The ground-state spin of Mn₆Fe₂ as a triply bridged double cubane

Sites 1, 8 are Fe³⁺ (s = 5/2); sites 2…7 are Mn³⁺ (s = 2). H = Σ J Sᵢ·Sⱼ over 15 bonds (model values, cm⁻¹):
J = 30 on 1–2, 1–3, 1–4, 5–8, 6–8, 7–8
J = 12 on 2–7, 3–6, 4–5
J = 10 on 2–3, 2–4, 3–4, 5–6, 5–7, 6–7
Without diagonalizing, which total spin from 0 to 17 has the least energy E(S)? M is the total Sᶻ.

Bounds are rounded outwards (lower ones down, upper ones up). Differences and the percentage come from the printed bounds.

Lieb–Mattis fails on the loop 1–2–3–1, with its 3 antiferromagnetic bonds. A best collinear state turns 2, 3, 4, 8 down and frustrates 2–3, 2–4, 3–4, 5–6, 5–7, 6–7, for an energy −1284 + 2×240 = −804 and |M| = 0.

S(A) sums the spins on the sites A, and a ⊗ b → c gives the sizes of two spins and of their sum. In a coupled state Sᵢ acts as gᵢS(A) (projection theorem), with g = 1 at first. Joining A to B adds the energy K times the product S(A)·S(B), where K = Σ J gᵢgⱼ over the bonds between them:
  Align S(2,3,4) to 6: g = 1/3, inner bonds 3×10×4 = 120.
  Align S(5,6,7) to 6: g = 1/3, inner bonds 3×10×4 = 120.
  S(5,6,7) with S₈, 6 ⊗ 5/2 → 7/2: product (15.75 − 42 − 8.75)/2 = −17.5, K = 3×30×(1/3) = 30, energy −525; g scales by (42 − 17.5)/15.75 = 14/9 and −5/9.
  S₁ with S(5,6,7,8), 5/2 ⊗ 7/2 → 6: product (42 − 8.75 − 15.75)/2 = 8.75, K = 0, energy 0; g scales by (8.75 + 8.75)/42 = 5/12 and 7/12.
  S(1,5,6,7,8) with S(2,3,4), 6 ⊗ 6 → 0: product (0 − 42 − 42)/2 = −42, K = 3×30×(1/3)×(5/12) + 3×12×(49/162)×(1/3) = 871/54, energy −6097/9.
So min E ≤ 2×120 − 525 − 6097/9 = −8662/9, with S = 0. A matrix-product state certifies E(0) ≤ −979.6. Any sector with a lower bound above that is out.

Split H − 72M into solvable pieces, whose minima add up to a lower bound. M′ is a piece's own M:
  12 S₂·S₇ − 24M′ is least at 2 ⊗ 2 → 1: 12×(−5) − 24×1 = −84; likewise S₃·S₆ and S₄·S₅
  10 S₁·S(2,3,4) is least at 5/2 ⊗ 6 → 7/2: 10×(−17.5) = −175; likewise S₈·S(5,6,7)
  5 S(1,2,3)² − 24M′ is least at spin 3/2: 5×3.75 − 24×(3/2) = −17.25; likewise S(1,2,4)², S(1,3,4)², S(5,6,8)², S(5,7,8)² and S(6,7,8)²
Bonds in several pieces get their full J: 3×10 = 30 on 1–2 (and bonds equivalent by symmetry). The pieces' fields total 3×24 = 72 on every site. Subtract the squares' s(s+1) terms, 622.5. The sum is −3×84 − 2×175 − 6×17.25 − 622.5 = −1328, so at M = S, E(S) ≥ −1328 + 72S. That reaches −979.6 at S ≈ 4.84, and excludes S ≥ 5.

A moment bound minimizes ⟨H⟩ requiring only ⟨O†O⟩ ≥ 0 for spin polynomials O of a given degree (at degree 3, scalars and vectors on connected sites), and that S² acts as S(S+1) in the moments used. Optimality adds two facts about a sector's lowest state: ⟨[H, Sᵢ·Sⱼ×Sₖ]⟩ = 0, and ⟨[O, [H, O]]⟩ ≥ 0 for O = Σ c Sᵢ·Sⱼ. Certified bounds on E(S) (costs are for S = 0), with a dash where one wasn't run:
S | multiplets | degree 1 (6 moments, <0.1 s) ≥ | degree 2 (59, 0.1 s) ≥ | + optimality (59, 0.3 s) ≥ | + degree 3 (305, 2 s) ≥ | trial ≤
0 | 1325 | −1160.23 | −983.37 | −981.97 | −979.67 | −979.60
1 | 3785 | −1151.60 | −974.90 | −973.63 | −970.51 | −970.31
2 | 5720 | −1134.21 | −957.32 | – | – | –
3 | 6910 | −1107.84 | −930.28 | – | – | –
4 | 7285 | −1072.04 | −893.72 | – | – | –
The spins not listed are already excluded.

Degree 1 removes none; degree 2 removes S = 1 to 4. E(0) is enclosed to 0.07 cm⁻¹ (0.0071% of 979.6). So the ground state has S = 0, as the collinear state suggests. The lowest level of another spin lies between −970.51 + 979.6 = 9.09 and −970.31 + 979.67 = 9.36 cm⁻¹ higher.

Uncertified, symmetrized ⟨Sᵢ·Sⱼ⟩ at S = 0 in the last relaxation (trial state in brackets), for one bond of each symmetry class: −5.64 (−5.65) on 1–2, 3.57 (3.57) on 2–3, −4.94 (−4.93) on 2–7.